Raising a lower bound with cutting planes, one fixed square at a time: 5 electrons in 4 orbitals of CH₂=CH···Cl···H with Cl 1.88 Å from C2 and 2.53 Å from H7

The reacting complex CH₂=CH···Cl···H, with Cl 1.88 Å from C2 and 2.53 Å from H7, in a straight line. We keep 5 electrons in 4 localized ROHF/6-31G orbitals of the doublet, and freeze the other 28. Filled in the mean field: 1 = σ(Cl–C2), 2 = p(Cl). Half filled: 3 = s(H7). Empty: 4 = σ*(Cl–C2).

Let a_p and b_p remove an up and a down electron from orbital p, and E_pq = a_p†a_q + b_p†b_q. Then H = Σ h_pq E_pq + ½ Σ (pq|rs) (E_pq E_rs − δ_qr E_ps) is defined by these rounded integrals, with h_pq = h_qp and (pq|rs) = (qp|rs) = (rs|pq). Any others are set to zero. That can drop small repulsion integrals. With that and the rounding, this H is only a model of the active space. Energies are in millihartree.
h11 = −2244, h22 = −1992, h33 = −1214, h44 = −1524, h13 = −10, h14 = −206, h34 = 49
(11|11) = 561, (11|22) = 419, (11|33) = 169, (11|44) = 514, (22|22) = 521, (22|33) = 201, (22|44) = 377, (33|33) = 626, (33|44) = 172, (44|44) = 536
(12|12) = 28, (13|13) = 4, (14|14) = 138, (24|24) = 16, (34|34) = 7
(11|13) = 23, (11|34) = −23, (22|13) = 6, (22|14) = 96, (22|34) = −7, (33|13) = −26, (33|14) = 32, (33|34) = 43, (44|13) = 23, (44|14) = −58, (44|34) = −27
(12|24) = 18, (13|14) = −11, (13|34) = −4, (14|34) = 13

E₀ is the lowest energy of this finite-basis H for N↑ = 3 up and N↓ = 2 down electrons. Write u_p = a_p†a_p and d_p = b_p†b_p for the occupations. ⟨H⟩ is linear in the moments, the expectation values of normal-ordered products, which make up the reduced density matrices (RDMs). As H is real, we can take the state to be real, so that a product and its adjoint have the same moment. Minimizing ⟨H⟩ over all values of the moments that meet a chosen set of necessary conditions is a semidefinite program, and gives a lower bound (the variational 2-RDM method, or bootstrap).

The N-representability conditions that we impose are:
- Sum rules: ⟨(N↑ − 3)X⟩ = ⟨(N↓ − 2)X⟩ = 0, where X is 1, a_p†a_q or b_p†b_q.
- Box bounds: a product of occupations has a moment between 0 and 1, and any other moment is within ±0.5.
- ⟨A†A⟩ ≥ 0 for each single operator A that is a product of one or two creators or annihilators.
- The square O†O has ⟨O†O⟩ ≥ 0 for every real combination O of the operators in a chosen basis, so that their moment matrix ⟨A†B⟩ is positive semidefinite. It has a block for each way of changing N↑ and N↓: a†a (with b†b and 1), a†b, b†a, aa, ba, bb, a†a†, a†b†, b†b†, a, b, a† and b†. Complete blocks give the P (pair), Q (hole pair) and G (particle–hole) conditions.

This H is small enough to diagonalize, so we do that first. To make a trial state, we take the main kets of the exact lowest state, and optimize and round their amplitudes. This trial state, which we don't normalize, gives an upper bound. In its kets, pq creates the singlet pair a_p†b_q† + a_q†b_p†, pp creates a_p†b_p†, and a lone p creates a_p†.
ψ = 500|11 22 3⟩ − 54|22 44 3⟩ − 8|14 22 3⟩ + 7|22 44 1⟩ − 6|11 44 3⟩ − 6|22 33 4⟩ − 4|22 34 1⟩
Its energy is U ≈ −6263.589, and its correlation energy, counted from its first ket, is 15.6. The orbitals hold 1.98, 2.00, 1.00 and 0.02 electrons. By the gap we mean U minus the lower bound, and by a gain or loss a rise or fall of the lower bound. We also solve with complete blocks beforehand, and use that bound and E₀ to judge our progress and decide when to stop.

We start with these operators in the basis:
Complete blocks: a†a†, a†b†, b†b†
The bound is then −6297.8.

Instead of enlarging the basis, we now add cutting planes: single conditions ⟨O†O⟩ ≥ 0, in which O has up to 3 terms with fixed coefficients. The most violated cut on a few operators is the lowest eigenvector of their moment matrix at the minimizer. We also try 1 − θ times that matrix plus θ times the trial state's, which favours an O that nearly annihilates ψ. The eigenvectors are scaled and rounded to integers.

If the square averages to −v at the minimizer and to s in ψ, then moving the minimizer a fraction v/(v + s) of the way to ψ satisfies the cut. So its gain has the ceiling gap × v/(v + s). At each step we search all the operators, in the basis or not, for small sets that give a violated cut, and shortlist up to ten by cheap estimates that use ψ. We make their cuts for θ = 0, 0.5, 0.8 and 0.95, and discard any that the minimizer satisfies. We try the rest by solving again, and keep the best. Those that we show or work through are picked afterwards: the winner, and a random sample that favours cuts from the same set. Choices are made before rounding, and ties or very near ties are broken arbitrarily. Gains, losses and computed bounds follow from the rounded gaps, so a very small gain or loss shows as zero. Moments, matrix entries, weights and other diagnostics are each rounded from unrounded values, so they can disagree in the last digits, or show as zero when small. Numbers are computed in floating point unless they are called proved. Proved bounds are rounded outwards, and the windows between them come from the printed numbers, as do percentages. By the minimizer we mean the optimal moments, taken near their analytic centre if they aren't unique.

The dual solution is a certificate: it writes ⟨H⟩ as the bound plus nonnegative terms, such as weighted squares. A term's slack is its value in ψ, so the slacks add up to the gap and show where the bound, or ψ, falls short. In a tight certificate, an operator's square can therefore have a large weight only if the operator nearly annihilates ψ. A certificate's split into squares isn't unique, so squares that we quote in different places can come from different splits.

Step 1. The gap is 34.2. We try 9 cuts, and show 5.
Slack in each block or other part of the certificate, leaving out any that rounds to zero: single operators 0.1, a†b† 32.8, b†b† 1.3.
The minimizer has ⟨d4a1†a4⟩ = 0.15 (0.00 in ψ; coefficient −116 in ⟨H⟩, counting every term with this moment) and ⟨d4a3†a4⟩ = 0.14 (0.00 in ψ; coefficient −54 in ⟨H⟩). For A = a4†b4, B = a1†b4 and C = a3†b4,
⟨A†A⟩ = ⟨d4⟩ − ⟨u4d4⟩ = 0.00
⟨A†B⟩ = −⟨d4a1†a4⟩ = −0.15, ⟨B†B⟩ = ⟨d4⟩ − ⟨u1d4⟩ = 0.02
⟨A†C⟩ = −⟨d4a3†a4⟩ = −0.14, ⟨B†C⟩ = −⟨d4a1†a3⟩ = 0.01, ⟨C†C⟩ = ⟨d4⟩ − ⟨u3d4⟩ = 0
In ψ, these entries are 0.00; 0.00, 0.01; 0.00, 0.00, 0.00.
θ | O | ⟨O†O⟩ | in ψ | ceiling | gain
0 | 2A + B + C | −1.1 | 0.01 | 34 | 25.9
0.95 | 2C + 2A + B | −1.7 | 0.01 | 34 | 20.8
0 | 2 d4 − a1†a4 − a3†a4 | −1.0 | 0.06 | 32 | 22.6
0.95 | a1†a4 − d4 | −0.24 | 0.022 | 31 | 12.9
0.8 | b3a1 + b3a3 + b3a4 | −0.58 | <0.001 | 34 | 25.4
We keep the square of 2 a4†b4 + a1†b4 + a3†b4. Since a3†b4 takes an electron from the nearly empty σ*(Cl–C2), it nearly annihilates ψ, and its square averages to only 0.0002 there.

Step 2. The gap is 8.28. We try 14 cuts, and show 6.
Terms with most slack, taking at most one from each block: the square of a1†b1† + 0.79 a1†b3† + 0.38 a3†b1† + 0.35 a4†b1† + … with weight 115 has 4.4.
The minimizer has ⟨a1†b3†b4a4⟩ = −0.10 (0.00 in ψ; coefficient 26 in ⟨H⟩). For A = a1†b4 and B = a4†b3,
⟨A†A⟩ = ⟨d4⟩ − ⟨u1d4⟩ = 0.01
⟨A†B⟩ = −⟨a1†b3†b4a4⟩ = 0.0985, ⟨B†B⟩ = ⟨d3⟩ − ⟨u4d3⟩ = 0
In ψ, these entries are 0.012; 0, 0.
θ | O | ⟨O†O⟩ | in ψ | ceiling | gain
0 | A − B | −0.19 | 0.012 | 7.8 | 2.21
0.95 | 2B − A | −0.38 | 0.012 | 8.0 | 2.23
0.95 | 8 a1†a4 + 8 b4†b3 + b4†b1 | −12 | 0.1 | 8.2 | 2.14
0.5 | a1†a4 + b4†b3 | −0.16 | 0.012 | 7.7 | 1.70
0.8 | b3a1 + b4a4 | −0.18 | 0.012 | 7.8 | 2.14
0.8 | 2 b3a4 + b4a1 + b4a3 | −0.48 | 0.009 | 8.1 | 1.40
We keep the square of 2 a4†b3 − a1†b4. Since a1†b4 puts an electron into the nearly full σ(Cl–C2), it nearly annihilates ψ, and its square averages to only 0.012 there.

Step 3. The gap is 6.05. We try 14 cuts, and show 5.
Slack by part: single operators 0.2, cuts 0.5, a†b† 3.9, b†b† 1.5.
The minimizer has ⟨d4⟩ = 0.006 (0.012 in ψ) and ⟨a1†b1†b4a4⟩ = −0.126 (−0.107 in ψ; coefficient 276 in ⟨H⟩). For A = a1†b4 and B = a4†b1,
⟨A†A⟩ = ⟨d4⟩ − ⟨u1d4⟩ = 0.002
⟨A†B⟩ = −⟨a1†b1†b4a4⟩ = 0.1256, ⟨B†B⟩ = ⟨d1⟩ − ⟨u4d1⟩ = 0.97
In ψ, these entries are 0.01152; 0.1067, 0.988.
θ | O | ⟨O†O⟩ | in ψ | ceiling | gain
0 | 7A − B | −0.69 | 0.059 | 5.6 | 1.96
0.5 | 8A − B | −0.91 | 0.018 | 5.9 | 2.40
0.8 | 9A − B | −1.1 | <0.01 | 6.1 | 2.41
0.95 | a1†b3 − a4†b4 | −0.14 | <0.001 | 6.1 | 0.98
0.95 | 2 b4a1 + 2 b3a4 + b4a3 | −0.83 | 0.007 | 6.0 | 1.78
We keep the square of 9 a1†b4 − a4†b1. To see why a1†b4 and a4†b1 go together, note that a1†b4|22 44 3⟩ = −a4†b1|11 22 3⟩. These kets have amplitudes −54 and 500 in ψ, so they cancel in a1†b4 − 0.11 a4†b1. Its square averages to less than 0.00001 in ψ, against 0.012 for a1†b4 alone.

Step 4. The gap is 3.64. We try 8 cuts, and show 4.
Slack by part: single operators 0.08, cuts 0.55, a†b† 2.69, b†b† 0.32.
Terms with most slack: the square of a1†b4† − 0.77 a3†b3† − 0.53 a3†b1† − 0.49 a1†b1† + … with weight 99 has 1.7; the square of a4†b4 + 0.5 a1†b4 + 0.5 a3†b4 with weight 165 has 0.5.
The minimizer has ⟨a3†b4†b3a4⟩ = −0.09 (0.00 in ψ; coefficient 14 in ⟨H⟩). For A = a3†b3 and B = a4†b4,
⟨A†A⟩ = ⟨d3⟩ − ⟨u3d3⟩ = 0.01
⟨A†B⟩ = −⟨a3†b4†b3a4⟩ = 0.09, ⟨B†B⟩ = ⟨d4⟩ − ⟨u4d4⟩ = 0.00
In ψ, these entries are 0.00; 0.00, 0.00.
θ | O | ⟨O†O⟩ | in ψ | ceiling | gain
0 | A − B | −0.17 | 0 | 3.6 | 1.04
0 | a3†a4 + b3†b4 | −0.16 | 0.012 | 3.4 | 0.91
0 | 3 b4a1 + 2 b3a1 | −0.086 | 0.0025 | 3.5 | 0.60
0.5 | b4a3 + b3a4 | −0.16 | 0.012 | 3.4 | 0.91
We keep the square of a3†b3 − a4†b4.

Step 5. The gap is 2.602. We try 5 cuts, and show 3.
Terms with most slack: the square of a3†b3† + 0.95 a3†b1† + 0.86 a4†b1† + 0.7 a3†b4† + … with weight 77 has 1.3; the square of a4†b4 + 0.5 a1†b4 + 0.5 a3†b4 with weight 168 has 0.5.
The minimizer has ⟨d3a1†a4⟩ = −0.04 (0.00 in ψ; coefficient 64 in ⟨H⟩). For A = b3a1 and B = b3a4,
⟨A†A⟩ = ⟨u1d3⟩ = 0.003
⟨A†B⟩ = ⟨d3a1†a4⟩ = −0.039, ⟨B†B⟩ = ⟨u4d3⟩ = 0.003
In ψ, these entries are 0.0001; 0, 0.0002.
θ | O | ⟨O†O⟩ | in ψ | ceiling | gain
0 | A + B | −0.072 | 0.0003 | 2.59 | 0.369
0 | a1†b3 − a4†b3 − a4†b4 | −0.14 | <0.001 | 2.60 | 0.925
0.95 | b3a1 + b4a1 + b3a4 | −0.13 | <0.001 | 2.60 | 0.789
We keep the square of a1†b3 − a4†b3 − a4†b4.

Step 6. The gap is 1.677. We try 12 cuts, and show 4.
Slack by part: single operators 0.05, cuts 0.50, a†b† 0.92, b†b† 0.21.
Terms with most slack: the square of a3†b1† + 0.96 a4†b1† + 0.91 a3†b3† + 0.75 a1†b1† + … with weight 97 has 0.75; the square of a4†b4 + 0.5 a1†b4 + 0.5 a3†b4 with weight 150 has 0.42.
The minimizer has ⟨b3†b4⟩ = −0.008 (−0.001 in ψ; coefficient 98 in ⟨H⟩) and ⟨u4b3†b4⟩ = 0.002 (−0.001 in ψ; coefficient −54 in ⟨H⟩). For A = a4†b3 and B = a4†b4,
⟨A†A⟩ = ⟨d3⟩ − ⟨u4d3⟩ = 0
⟨A†B⟩ = ⟨b3†b4⟩ − ⟨u4b3†b4⟩ = −0.0104, ⟨B†B⟩ = ⟨d4⟩ − ⟨u4d4⟩ = 0.001
In ψ, these entries are 0; 0, 0.0001.
θ | O | ⟨O†O⟩ | in ψ | ceiling | gain
0 | A + B | −0.020 | 0.0001 | 1.67 | 0.598
0.5 | 3 a3†a4 + 2 d3 + 2 b4†b3 | −0.52 | 0.004 | 1.66 | 0.382
0.95 | a3†b4 + a4†b4 | −0.049 | <0.0001 | 1.68 | 0.293
0.95 | b3a3 + b3a4 | −0.047 | 0.0003 | 1.67 | 0.272
We keep the square of a4†b3 + a4†b4.

Step 7. The gap is 1.079. We try 14 cuts, and show 7.
Slack by part: single operators 0.03, cuts 0.49, a†b† 0.55, b†b† 0.01.
Terms with most slack: the square of a4†b1† + 0.92 a3†b3† + 0.86 a3†b1† + 0.46 a1†b1† + … with weight 135 has 0.50; the square of a4†b4 + 0.5 a1†b4 + 0.5 a3†b4 with weight 147 has 0.41.
The minimizer has ⟨a3†b1†b4a4⟩ = −0.039 (−0.014 in ψ; coefficient 26 in ⟨H⟩) and ⟨u3d4⟩ = 0.0131 (0.0117 in ψ). For A = a3†b4 and B = a4†b1,
⟨A†A⟩ = ⟨d4⟩ − ⟨u3d4⟩ = 0
⟨A†B⟩ = −⟨a3†b1†b4a4⟩ = 0.039, ⟨B†B⟩ = ⟨d1⟩ − ⟨u4d1⟩ = 0.984
In ψ, these entries are 0.0002; 0.014, 0.99.
θ | O | ⟨O†O⟩ | in ψ | ceiling | gain
0 | 21A − B | −0.65 | 0.49 | 0.62 | 0.089
0.5 | 30A − B | −1.4 | 0.33 | 0.87 | 0.163
0.8 | 40A − B | −2.1 | 0.19 | 0.99 | 0.188
0.5 | a3†a4 + b4†b3 | −0.026 | 0.0005 | 1.06 | 0.103
0.5 | a1†b3 + a3†b1 | −0.0029 | 0.00014 | 1.03 | 0.105
0.95 | 40 a4†b3 − a1†b4 | −0.24 | 0.012 | 1.03 | 0.032
0.8 | a3†b4 − a4†b3 | −0.031 | 0.0002 | 1.07 | 0.135
We keep the square of 40 a3†b4 − a4†b1.

Step 8. The gap is 0.891. We try 11 cuts, and show 7.
The minimizer has ⟨a3†b3†b4a4⟩ = −0.016 (0.000 in ψ; coefficient 14 in ⟨H⟩). For A = b3a3, B = b4a4 and C = b1a1,
⟨A†A⟩ = ⟨u3d3⟩ = 0.000
⟨A†B⟩ = ⟨a3†b3†b4a4⟩ = −0.016, ⟨B†B⟩ = ⟨u4d4⟩ = 0.013
⟨A†C⟩ = ⟨a1†b1†b3a3⟩ = 0.00, ⟨B†C⟩ = ⟨a1†b1†b4a4⟩ = −0.11, ⟨C†C⟩ = ⟨u1d1⟩ = 0.99
In ψ, these entries are 0.000; 0, 0.012; 0, −0.107, 0.99.
θ | O | ⟨O†O⟩ | in ψ | ceiling | gain
0 | 7A + 7B + C | −1.5 | 0.08 | 0.85 | 0.116
0.5 | 8A + 8B + C | −2.0 | 0.05 | 0.87 | 0.122
0.95 | 10A + 9B + C | −2.8 | 0.04 | 0.88 | 0.122
0.95 | a3†a4 + b4†b3 | −0.032 | 0.0005 | 0.88 | 0.121
0.95 | 2 a3†b1 + a1†b3 | −0.0073 | 0.00014 | 0.87 | 0.119
0.95 | 40 a4†b3 − a1†b4 | −0.24 | 0.012 | 0.85 | 0.031
0 | a3†b4 − a4†b3 | −0.032 | 0.0002 | 0.89 | 0.126
We keep the square of a3†b4 − a4†b3.

Step 9. The gap is 0.765. We try 13 cuts, and show 4.
Slack by part: cuts 0.50, a†b† 0.26, b†b† 0.01.
The minimizer has ⟨a1†b4†b3a4⟩ = 0.005 (0.000 in ψ; coefficient 26 in ⟨H⟩). For A = a1†b3 and B = a4†b4,
⟨A†A⟩ = ⟨d3⟩ − ⟨u1d3⟩ = 0.0002
⟨A†B⟩ = −⟨a1†b4†b3a4⟩ = −0.0049, ⟨B†B⟩ = ⟨d4⟩ − ⟨u4d4⟩ = 0.0002
In ψ, these entries are 0.0001; 0.0001, 0.0001.
θ | O | ⟨O†O⟩ | in ψ | ceiling | gain
0 | A + B | −0.0094 | 0.00040 | 0.73 | 0.022
0 | 8 a1†a4 + 8 b4†b3 + b4†b1 | −0.31 | 0.054 | 0.65 | 0.050
0.5 | a1†b3 − a4†b3 + a4†b4 | −0.019 | 0.0004 | 0.75 | 0.024
0.8 | 14 a4†b3 − a1†b4 | −0.076 | 0.012 | 0.66 | 0.064
We keep the square of 14 a4†b3 − a1†b4.

Step 10. The gap is 0.701. We try 9 cuts, and show 3.
Terms with most slack: the square of a4†b4 + 0.5 a1†b4 + 0.5 a3†b4 with weight 140 has 0.39; the square of a4†b1† + 0.43 a2†b2† + 0.35 a1†b1† + 0.06 a4†b4† + … with weight 330 has 0.19.
The minimizer has ⟨d3a1†a4⟩ = −0.005 (0.000 in ψ; coefficient 64 in ⟨H⟩). For A = a1†b3 and B = a4†b3,
⟨A†A⟩ = ⟨d3⟩ − ⟨u1d3⟩ = 0.000
⟨A†B⟩ = −⟨d3a1†a4⟩ = 0.0050, ⟨B†B⟩ = ⟨d3⟩ − ⟨u4d3⟩ = 0
In ψ, these entries are 0.0001; 0, 0.
θ | O | ⟨O†O⟩ | in ψ | ceiling | gain
0 | A − B | −0.010 | 0.0001 | 0.69 | 0.024
0 | b3a1 − b4a1 + b3a4 | −0.018 | 0.0011 | 0.66 | 0.021
0.8 | b3a1 + b3a4 | −0.0090 | 0.00027 | 0.68 | 0.020
We keep the square of a1†b3 − a4†b3.

Step 11. The gap is 0.677. We try 7 cuts, and show 5.
The minimizer has ⟨d4a3†a4⟩ = 0.005 (0.000 in ψ; coefficient −54 in ⟨H⟩). For A = a3†b4 and B = a4†b4,
⟨A†A⟩ = ⟨d4⟩ − ⟨u3d4⟩ = 0.000
⟨A†B⟩ = −⟨d4a3†a4⟩ = −0.0055, ⟨B†B⟩ = ⟨d4⟩ − ⟨u4d4⟩ = 0.000
In ψ, these entries are 0.0002; −0.0001, 0.000.
θ | O | ⟨O†O⟩ | in ψ | ceiling | gain
0 | A + B | −0.011 | <0.0001 | 0.68 | 0.521
0.95 | 2 a3†a4 + u4 − d4 | −0.019 | 0.0011 | 0.64 | 0.441
0.5 | a3†a4 + d3 | −0.010 | 0.0005 | 0.64 | 0.394
0.8 | a3†b3 − a4†b3 | −0.011 | 0.0001 | 0.67 | 0.463
0.5 | b3a3 + b3a4 | −0.010 | 0.0003 | 0.66 | 0.365
We keep the square of a3†b4 + a4†b4.

Steps 12 to 20, showing only what we keep:
step | gap | θ | O | ⟨O†O⟩ | in ψ | ceiling | gain
12 | 0.156 | 0 | 9 a1†b4 − 8 a4†b3 − a4†b1 | −0.38 | 0.001 | 0.156 | 0.010
13 | 0.146 | 0 | a1†b1 − a3†b4 | −0.00040 | 0.000004 | 0.145 | 0.027
14 | 0.119 | 0.95 | 15 a3†b4 − 2 a1†b4 | −0.018 | <0.0001 | 0.119 | 0.016
15 | 0.103 | 0.95 | 11 a3†b1 + a1†b1 | −0.0071 | 0.00025 | 0.099 | 0.008
16 | 0.095 | 0 | 40 a2†b4 − a4†b2 | −0.25 | 0.27 | 0.046 | 0.008
17 | 0.087 | 0 | 2 a4†b3 − a1†b3 | −0.00020 | 0.00014 | 0.051 | 0.006
18 | 0.081 | 0.5 | 3 a3†b3 + 2 a1†b1 | −0.0025 | 0.00006 | 0.079 | 0.002
19 | 0.079 | 0.8 | 8 a1†b3 − 6 a4†b3 + a1†b4 | −0.018 | 0.0001 | 0.079 | 0.017
20 | 0.062 | 0 | 7 b2†b1 − 5 b2†b4 − a1†a2 | −0.0084 | 0.0026 | 0.047 | 0.006

With 20 cuts, the bound is −6263.645 and the gap is 0.056. We stop here, because the gap meets our target of 0.061. We did try 9 more cuts, which would have gained up to 0.002, but we leave them out. These are the cuts' weights in the final certificate, and what each is now worth:
step | gain when added | weight now | loss if removed now
1 | 25.9 | 0 | 0.000
2 | 2.23 | 0 | 0.000
3 | 2.41 | 4.7 | 1.028
4 | 1.04 | 7.5 | 0.369
5 | 0.925 | 11 | 0.312
6 | 0.598 | 43 | 0.172
7 | 0.188 | 0 | 0.000
8 | 0.126 | 7.2 | 0.126
9 | 0.064 | 0 | 0.000
10 | 0.024 | 0 | 0.000
11 | 0.521 | 70 | 0.582
12 | 0.010 | 0.032 | 0.001
13 | 0.027 | 245 | 0.044
14 | 0.016 | 0.62 | 0.008
15 | 0.008 | 1.7 | 0.008
16 | 0.008 | 0.051 | 0.005
17 | 0.006 | 0 | 0.000
18 | 0.002 | 3.8 | 0.009
19 | 0.017 | 1.6 | 0.018
20 | 0.006 | 1.1 | 0.006
Putting the cuts' terms into the basis instead (14 more operators), so that the solver can choose the coefficients, leaves a gap of 0.012.

For comparison, we can always take the most violated cut that we find, with θ = 0. That gives these cuts and gaps: b3a1 + b3a3 + b3a4 → 8.83; 2 a3†b3 − 2 a4†b4 − a1†b4 → 8.06; 2 a1†a4 + 2 b3†b4 + b4†b3 → 5.98; 2 a4†b3 − a1†b3 − a1†b4 → 4.49; a1†b4 + a4†b3 + a4†b4 → 3.55; 6 b4a4 + 4 b3a3 + b1a1 → 3.26; a3†b4 + a4†b3 + a4†b4 → 2.237; 7 b4a4 − 4 b4a1 + b1a1 → 1.305; a1†b3 − a4†b4 → 1.145; 9 a1†b4 − 6 a4†b3 − a4†b1 → 1.070. After as many cuts, the search above had 0.677.

Completing every block, which gives all of P, Q and G, would leave a gap of 0.008. Adding the T1 and T2 conditions as well, ⟨O†O + OO†⟩ ≥ 0 for every cubic O, would leave 0.008.

The sum-of-squares certificate for the conditions that we chose, rounded to rational numbers and verified in exact arithmetic, proves E₀ ≥ −6263.645.

With the trial state, we have proved −6263.645 ≤ E₀ ≤ −6263.589, a window of 0.056, or 0.36% of ψ's correlation energy. Our earlier diagonalization gave E₀ ≈ −6263.597, so the lower bound is off by 0.048 and the upper by 0.008.